Anticommutators of three-fermion operators for the Hubbard model on an infinite two-leg ladder

The number of electrons is free. h is the hopping below for each spin, plus U(n↑ − ½)(n↓ − ½) on each site of one cell. H is the sum of h over all shifts of the site numbers by multiples of 2. Enclose the ground-state energy per cell, e₀, for
  (a) the hopping (−c₁†c₂ − 3c₁†c₃ − 3c₂†c₄ + h.c.), with U = 32
  (b) the hopping (−3c₁†c₂ − 2c₁†c₃ − 2c₂†c₄ + h.c.), with U = 8
  (c) the hopping (−c₁†c₂ − 3c₁†c₃ − 3c₂†c₄ + h.c.), with U = 8
  (d) the hopping (−4c₁†c₂ − 2c₁†c₃ − 2c₂†c₄ + h.c.), with U = 8

Bounds are rounded outwards (lower ones down, upper ones up). Percentages come from the rounded numbers as printed.

(a) For the annihilator χ of one site and spin, let ζ = 2n − 1 for the opposite spin there. Let η be (U/8)ζχ plus each neighbour's annihilator times a share of that bond's hopping. Then η†η + ηη† is the number r², the sum of the squared coefficients. With A = rχ + η and B = rχ − η, A†A + BB† = 2r(r + K), where K is the site's shares of the bonds plus half its interaction. So K ≥ −r. Take, for one translate of each site,
  at c₃, η = 4ζc₃ − (3/2)c₁ − (1/2)c₄ − (3/2)c₅, r² = 16 + 9/4 + 1/4 + 9/4 = 83/4
  at c₄, η = 4ζc₄ − (3/2)c₂ − (1/2)c₃ − (3/2)c₆, r² = 16 + 9/4 + 1/4 + 9/4 = 83/4
Each bond's two shares add up to its hopping, so H is the sum of the K over sites and spins, and e₀ ≥ −2(√83/2 + √83/2) = −2√83 ≥ −18.2209.

For an upper bound, use a product of dimers, between which hopping has mean 0. A dimer with hopping t and repulsions U and U′ has the ground-state energy −√(4t² + (U + U′)²/16), and a lone electron has −U/4. Take the dimers 3–5 and 4–6, repeated every four sites. Averaging over two cells, e₀ ≤ (−√(36 + 256) − √(36 + 256))/2 = −2√73 ≤ −17.0880.

Hence −18.2209 ≤ e₀ ≤ −17.0880, a gap of 104% of the trial energy's depth below the level of separate atoms (at −16).

(b) Take, for one translate of each site,
  at c₃, η = ζc₃ − c₁ − (3/2)c₄ − c₅, r² = 1 + 1 + 9/4 + 1 = 21/4
  at c₄, η = ζc₄ − c₂ − (3/2)c₃ − c₆, r² = 1 + 1 + 9/4 + 1 = 21/4
So e₀ ≥ −2(√21/2 + √21/2) = −2√21 ≥ −9.1652.

Take the dimer 1–2 in every cell. Then e₀ ≤ −√(36 + 16) = −2√13 ≤ −7.2111.

Hence −9.1652 ≤ e₀ ≤ −7.2111, a gap of 61% of the trial energy's depth below the level of separate atoms (at −4).

(c) Take, for one translate of each site,
  at c₃, η = ζc₃ − (3/2)c₁ − (1/2)c₄ − (3/2)c₅, r² = 1 + 9/4 + 1/4 + 9/4 = 23/4
  at c₄, η = ζc₄ − (3/2)c₂ − (1/2)c₃ − (3/2)c₆, r² = 1 + 9/4 + 1/4 + 9/4 = 23/4
So e₀ ≥ −2(√23/2 + √23/2) = −2√23 ≥ −9.5917.

Take the dimers 3–5 and 4–6, repeated every four sites. Averaging over two cells, e₀ ≤ (−√(36 + 16) − √(36 + 16))/2 = −2√13 ≤ −7.2111.

Hence −9.5917 ≤ e₀ ≤ −7.2111, a gap of 74% of the trial energy's depth below the level of separate atoms (at −4).

(d) Take, for one translate of each site,
  at c₃, η = ζc₃ − c₁ − 2c₄ − c₅, r² = 1 + 1 + 4 + 1 = 7
  at c₄, η = ζc₄ − c₂ − 2c₃ − c₆, r² = 1 + 1 + 4 + 1 = 7
So e₀ ≥ −2(√7 + √7) = −4√7 ≥ −10.5831.

Take the dimer 1–2 in every cell. Then e₀ ≤ −√(64 + 16) = −4√5 ≤ −8.9442.

Hence −10.5831 ≤ e₀ ≤ −8.9442, a gap of 33% of the trial energy's depth below the level of separate atoms (at −4).